Rotating before bounding: the XXZ model on a triangle

Each site has a spin ½ with Pauli matrices X, Y, Z, and a string is a product of these. Enclose the lowest eigenvalue E₀ of
  (a) H = −2X₁X₂ − 2Y₁Y₂ − 2X₁X₃ − 2Y₁Y₃ − 2X₂X₃ − 2Y₂Y₃ − Z₁Z₂ − Z₁Z₃ − Z₂Z₃
  (b) H = 2X₁X₂ + 2Y₁Y₂ + 2X₁X₃ + 2Y₁Y₃ + X₂X₃ + Y₂Y₃ + 3Z₁Z₂ + 3Z₁Z₃ + 3Z₂Z₃

Bounds, including intermediate ones, are rounded outwards (lower ones down, upper ones up). Percentages come from the rounded numbers as printed.

(a) A sum Σ aP of mutually anticommuting strings squares to Σ a², so it is at least −√(Σ a²). Splitting the terms into such groups,
  −2X₁X₂ − Z₁Z₃ − 2Y₂Y₃ ≥ −√(4 + 1 + 4) = −3
  −Z₁Z₂ − 2X₂X₃ − 2Y₁Y₃ ≥ −√(1 + 4 + 4) = −3
  −2Y₁Y₂ − 2X₁X₃ − Z₂Z₃ ≥ −√(4 + 4 + 1) = −3
and E₀ ≥ −9.

A unitary U = exp(iθG/2) keeps the spectrum but changes this bound, so G and θ can be chosen to improve it. A string P that anticommutes with G becomes U†PU = cP + i·sPG, where c = cos θ and s = sin θ. G = Y₁Z₂X₃ with c = 0.6, s = −0.8 sends
  −2Y₁Y₂ → −1.2Y₁Y₂ − 1.6X₂X₃, −2X₁X₃ → −1.2X₁X₃ − 1.6Z₁Z₂, −2Y₁Y₃ → −1.2Y₁Y₃ + 1.6Z₂Z₃, −2X₂X₃ → −1.2X₂X₃ + 1.6Y₁Y₂, −Z₁Z₂ → −0.6Z₁Z₂ + 0.8X₁X₃, −Z₂Z₃ → −0.6Z₂Z₃ − 0.8Y₁Y₃
and gives H′ = −2X₁X₂ + 0.4Y₁Y₂ − 2.8X₂X₃ − 0.4X₁X₃ − 2.2Z₁Z₂ − 2Y₁Y₃ + Z₂Z₃ − 2Y₂Y₃ − Z₁Z₃.
G = Z₁X₂Y₃ with c = 0.6, s = −0.8 sends
  −2X₁X₂ → −1.2X₁X₂ + 1.6Y₁Y₃, −2.8X₂X₃ → −1.68X₂X₃ − 2.24Z₁Z₃, −2.2Z₁Z₂ → −1.32Z₁Z₂ − 1.76Y₂Y₃, −2Y₁Y₃ → −1.2Y₁Y₃ − 1.6X₁X₂, −2Y₂Y₃ → −1.2Y₂Y₃ + 1.6Z₁Z₂, −Z₁Z₃ → −0.6Z₁Z₃ + 0.8X₂X₃
and gives H″ = −2.8X₁X₂ + 0.4Y₁Y₃ + 0.4Y₁Y₂ − 0.88X₂X₃ − 2.84Z₁Z₃ − 0.4X₁X₃ + 0.28Z₁Z₂ − 2.96Y₂Y₃ + Z₂Z₃.
G = Z₁Y₂X₃ with c = 0.6, s = −0.8 sends
  0.4Y₁Y₂ → 0.24Y₁Y₂ + 0.32X₁X₃, −0.88X₂X₃ → −0.528X₂X₃ − 0.704Z₁Z₂, −2.84Z₁Z₃ → −1.704Z₁Z₃ − 2.272Y₂Y₃, −0.4X₁X₃ → −0.24X₁X₃ + 0.32Y₁Y₂, 0.28Z₁Z₂ → 0.168Z₁Z₂ − 0.224X₂X₃, −2.96Y₂Y₃ → −1.776Y₂Y₃ + 2.368Z₁Z₃
and gives H‴ = −2.8X₁X₂ + 0.4Y₁Y₃ + 0.56Y₁Y₂ + 0.08X₁X₃ − 0.752X₂X₃ − 0.536Z₁Z₂ + 0.664Z₁Z₃ − 4.048Y₂Y₃ + Z₂Z₃.

Grouping again,
  −2.8X₁X₂ + 0.664Z₁Z₃ − 4.048Y₂Y₃ ≥ −4.967
  −0.536Z₁Z₂ − 0.752X₂X₃ + 0.4Y₁Y₃ ≥ −1.007
  0.56Y₁Y₂ + 0.08X₁X₃ + Z₂Z₃ ≥ −1.149
so E₀ ≥ −7.123.

For an upper bound, use the original H and take the state (unnormalized, with Z = 1 on ↑):
  |↑↓↓⟩ + |↓↑↓⟩ + |↓↓↑⟩ on sites 1, 2 and 3, with ⟨X₁X₂⟩ = ⟨X₁X₃⟩ = ⟨Y₁Y₂⟩ = ⟨Y₁Y₃⟩ = ⟨X₂X₃⟩ = ⟨Y₂Y₃⟩ = 2/3, ⟨Z₁Z₂⟩ = ⟨Z₁Z₃⟩ = ⟨Z₂Z₃⟩ = −1/3
This gives ⟨H⟩ = −2·(2/3) − 2·(2/3) − 2·(2/3) − 2·(2/3) − 2·(2/3) − 2·(2/3) + 1/3 + 1/3 + 1/3 = −7.

Hence −7.123 ≤ E₀ ≤ −7, a gap of 1.8% of the trial energy's depth below the spectrum's mean (at 0). Numerically (uncertified) E₀ ≈ −7.0000, so the lower bound has all of the slack.

(b) Grouping the terms,
  2X₁X₂ + 3Z₁Z₃ + Y₂Y₃ ≥ −√(4 + 9 + 1) = −√14
  3Z₁Z₂ + X₂X₃ + 2Y₁Y₃ ≥ −√(9 + 1 + 4) = −√14
  2Y₁Y₂ + 2X₁X₃ + 3Z₂Z₃ ≥ −√(4 + 4 + 9) = −√17
and E₀ ≥ −2√14 − √17 ≥ −11.6065.

G = Y₁Z₂X₃ with c = 0.6, s = −0.8 sends
  2Y₁Y₂ → 1.2Y₁Y₂ + 1.6X₂X₃, 2X₁X₃ → 1.2X₁X₃ + 1.6Z₁Z₂, 2Y₁Y₃ → 1.2Y₁Y₃ − 1.6Z₂Z₃, X₂X₃ → 0.6X₂X₃ − 0.8Y₁Y₂, 3Z₁Z₂ → 1.8Z₁Z₂ − 2.4X₁X₃, 3Z₂Z₃ → 1.8Z₂Z₃ + 2.4Y₁Y₃
and gives H′ = 2X₁X₂ + 0.4Y₁Y₂ + 2.2X₂X₃ − 1.2X₁X₃ + 3.4Z₁Z₂ + 3.6Y₁Y₃ + 0.2Z₂Z₃ + Y₂Y₃ + 3Z₁Z₃.
G = Z₁X₂Y₃ with c = 0.6, s = −0.8 sends
  2X₁X₂ → 1.2X₁X₂ − 1.6Y₁Y₃, 2.2X₂X₃ → 1.32X₂X₃ + 1.76Z₁Z₃, 3.4Z₁Z₂ → 2.04Z₁Z₂ + 2.72Y₂Y₃, 3.6Y₁Y₃ → 2.16Y₁Y₃ + 2.88X₁X₂, Y₂Y₃ → 0.6Y₂Y₃ − 0.8Z₁Z₂, 3Z₁Z₃ → 1.8Z₁Z₃ − 2.4X₂X₃
and gives H″ = 4.08X₁X₂ + 0.56Y₁Y₃ + 0.4Y₁Y₂ − 1.08X₂X₃ + 3.56Z₁Z₃ − 1.2X₁X₃ + 1.24Z₁Z₂ + 3.32Y₂Y₃ + 0.2Z₂Z₃.
G = Y₁Z₂X₃ with c = 0.6, s = −0.8 sends
  0.56Y₁Y₃ → 0.336Y₁Y₃ − 0.448Z₂Z₃, 0.4Y₁Y₂ → 0.24Y₁Y₂ + 0.32X₂X₃, −1.08X₂X₃ → −0.648X₂X₃ + 0.864Y₁Y₂, −1.2X₁X₃ → −0.72X₁X₃ − 0.96Z₁Z₂, 1.24Z₁Z₂ → 0.744Z₁Z₂ − 0.992X₁X₃, 0.2Z₂Z₃ → 0.12Z₂Z₃ + 0.16Y₁Y₃
and gives H‴ = 4.08X₁X₂ + 0.496Y₁Y₃ − 0.328Z₂Z₃ + 1.104Y₁Y₂ − 0.328X₂X₃ + 3.56Z₁Z₃ − 1.712X₁X₃ − 0.216Z₁Z₂ + 3.32Y₂Y₃.

Grouping again,
  4.08X₁X₂ + 3.56Z₁Z₃ + 3.32Y₂Y₃ ≥ −6.352
  −0.216Z₁Z₂ − 0.328X₂X₃ + 0.496Y₁Y₃ ≥ −0.633
  1.104Y₁Y₂ − 1.712X₁X₃ − 0.328Z₂Z₃ ≥ −2.064
so E₀ ≥ −9.049.

For an upper bound, use the original H and take the state:
  5|↑↓↓⟩ − 3|↓↑↓⟩ − 3|↓↓↑⟩ on sites 1, 2 and 3, with ⟨X₁X₂⟩ = ⟨X₁X₃⟩ = ⟨Y₁Y₂⟩ = ⟨Y₁Y₃⟩ = −30/43, ⟨Z₁Z₂⟩ = ⟨Z₁Z₃⟩ = −25/43, ⟨X₂X₃⟩ = ⟨Y₂Y₃⟩ = 18/43, ⟨Z₂Z₃⟩ = 7/43
This gives ⟨H⟩ = 2·(−30/43) + 2·(−30/43) + 2·(−30/43) + 2·(−30/43) + 18/43 + 18/43 + 3·(−25/43) + 3·(−25/43) + 3·(7/43) = −333/43 ≤ −7.7441.

Hence −9.049 ≤ E₀ ≤ −7.7441, a gap of 17% of the trial energy's depth below the spectrum's mean (at 0). Numerically E₀ ≈ −7.7446, so the lower bound has over 99% of the slack.